The order of the levels of a sum of two powers

In the continuum in three dimensions, H = −∇² + V(r) (ħ = 1, mass ½), with V(r) = r² − 0.2/r^(3/2). A level's label starts with its number of radial nodes plus one. In what order do the lowest levels come, and how short a proof does each step have?

Bounds are rounded outwards (lower ones down, upper ones up), and each staircase's heights away from the curve that it bounds, sometimes with an extra margin. Gaps between levels come from the printed numbers.

At a fixed energy ε, w = √r times the radial function obeys w″ = Qw in the variable ln r, with Q = (ℓ + ½)² + r²(V − ε). By Sturm's theorem its zeros count the sector's levels below ε, and raising Q can only remove zeros. So a staircase above Q can prove that one level is below ε, and a staircase below Q that the next is above. The table lists consecutive levels from a validated integration, with the running number of states, not counting spin. It then gives the uncertified kinetic energy, the gap to the next level, between the middles of their intervals and relative to the lower one's kinetic energy, a separating ε, and the fewest steps found for the two staircases, with at most 60 each and round radii.

level | E between | states | ⟨T⟩ | gap | ε | steps
1s | 2.708 and 2.709 | 1 | 1.62 | 133% | 3.8 | 7 + 3
1p | 4.860 and 4.861 | 4 | 2.55 | 74% | 5.8 | 8 + 11
2s | 6.749 and 6.750 | 5 | 3.60 | 4.3% | – | none found
1d | 6.902 and 6.903 | 10 | 3.54 | 56% | 7.9 | 7 + 10
2p | 8.8709 and 8.8710 | 13 | 4.55 | 1.2% | – | none found
1f | 8.9237 and 8.9238 | 20 | 4.53 | 41% | 9.5 | 12 + 15
3s | 10.770 and 10.771 | 21 | 5.59 | 2.5% | – | none found
2d | 10.9080 and 10.9081 | 26 | 5.53 | 0.52% | – | none found
1g | 10.9365 and 10.9366 | 35 | 5.52 | – | – | –

Two of these pairs of staircases are written out below. On a step of height ±k², let a be k times its length in ln r. Then y = w′/w becomes k(y + k tanh a)/(k + y tanh a) for +k², and k(y − k tan a)/(k + y tan a) for −k². A finite first step starts w at y = k, and the last step adds a zero if it's entered with y < −k. A wall is an infinitely high step, which starts w at zero or ends the count. Each row gives the radius where a step ends, its height (proved in interval arithmetic), a, the new y and the zeros so far. The proof itself uses unrounded a and y.

For 1p < 5.8, Q = 2.25 − 0.2√r − 5.8r² + r⁴, and a staircase above Q must give at least one zero:
r | height | a | y | zeros
0.61 | 2.26 | – | 1.503 | 0
0.87 | 0.08 | 0.1004 | 0.9998 | 0
1.1 | −1.75 | 0.3103 | 0.4633 | 0
1.35 | −3.51 | 0.3837 | −0.2664 | 0
2 | −5.23 | 0.8989 | −3.681 | 0
2.4 | 1.71 | 0.2384 | −9.885 | 0
3.2 | 47.36 | 1.980 | 8.522 | 1
∞ | wall | – | – | 1

For 2s > 5.8, Q = 0.25 − 0.2√r − 5.8r² + r⁴, and a staircase below Q must give at most one zero:
r | height | a | y | zeros
0.099 | 0.13 | – | 0.3606 | 0
0.215 | −0.11 | 0.2572 | 0.2125 | 0
0.32 | −0.45 | 0.2668 | 0.02688 | 0
0.43 | −0.92 | 0.2834 | −0.2504 | 0
0.55 | −1.57 | 0.3084 | −0.6938 | 0
0.7 | −2.52 | 0.3828 | −1.618 | 0
0.91 | −4.06 | 0.5286 | −5.263 | 0
2.25 | −8.43 | 2.628 | −1.794 | 1
2.6 | −3.79 | 0.2815 | −3.212 | 1
3 | 6.41 | 0.3623 | −4.170 | 1
∞ | 28.7 | – | k ≈ 5.357 | 1

For 1f < 9.5, Q = 12.25 − 0.2√r − 9.5r² + r⁴, and a staircase above Q must give at least one zero:
r | height | a | y | zeros
0.95 | 12.3 | – | 3.507 | 0
1.2 | 4.3 | 0.4844 | 2.522 | 0
1.4 | 0.5 | 0.1090 | 1.873 | 0
1.55 | −2.7 | 0.1672 | 1.338 | 0
1.75 | −5 | 0.2714 | 0.6138 | 0
1.95 | −7.7 | 0.3003 | −0.2297 | 0
2.4 | −9.6 | 0.6433 | −2.703 | 0
2.65 | −5.4 | 0.2303 | −4.465 | 0
2.9 | 2.8 | 0.1509 | −7.019 | 0
3.2 | 19.5 | 0.4347 | −14.91 | 0
4 | 115.9 | 2.402 | 11.92 | 1
∞ | wall | – | – | 1

For 3s > 9.5, Q = 0.25 − 0.2√r − 9.5r² + r⁴, and a staircase below Q must give at most two zeros:
r | height | a | y | zeros
0.095 | 0.1 | – | 0.3162 | 0
0.165 | −0.1 | 0.1746 | 0.2214 | 0
0.24 | −0.4 | 0.2370 | 0.06330 | 0
0.33 | −0.9 | 0.3021 | −0.2276 | 0
0.44 | −1.7 | 0.3751 | −0.7957 | 0
0.56 | −2.8 | 0.4035 | −1.895 | 0
0.72 | −4.6 | 0.5390 | −6.738 | 0
1.2 | −11.6 | 1.740 | 1.050 | 1
1.4 | −14.8 | 0.5930 | −1.303 | 1
1.6 | −17.8 | 0.5634 | −4.930 | 1
2.7 | −22.7 | 2.493 | −0.7390 | 2
3 | −16.2 | 0.4241 | −2.787 | 2
3.3 | −4.6 | 0.2044 | −4.423 | 2
3.8 | 15 | 0.5464 | −5.784 | 2
∞ | 71.1 | – | k ≈ 8.432 | 2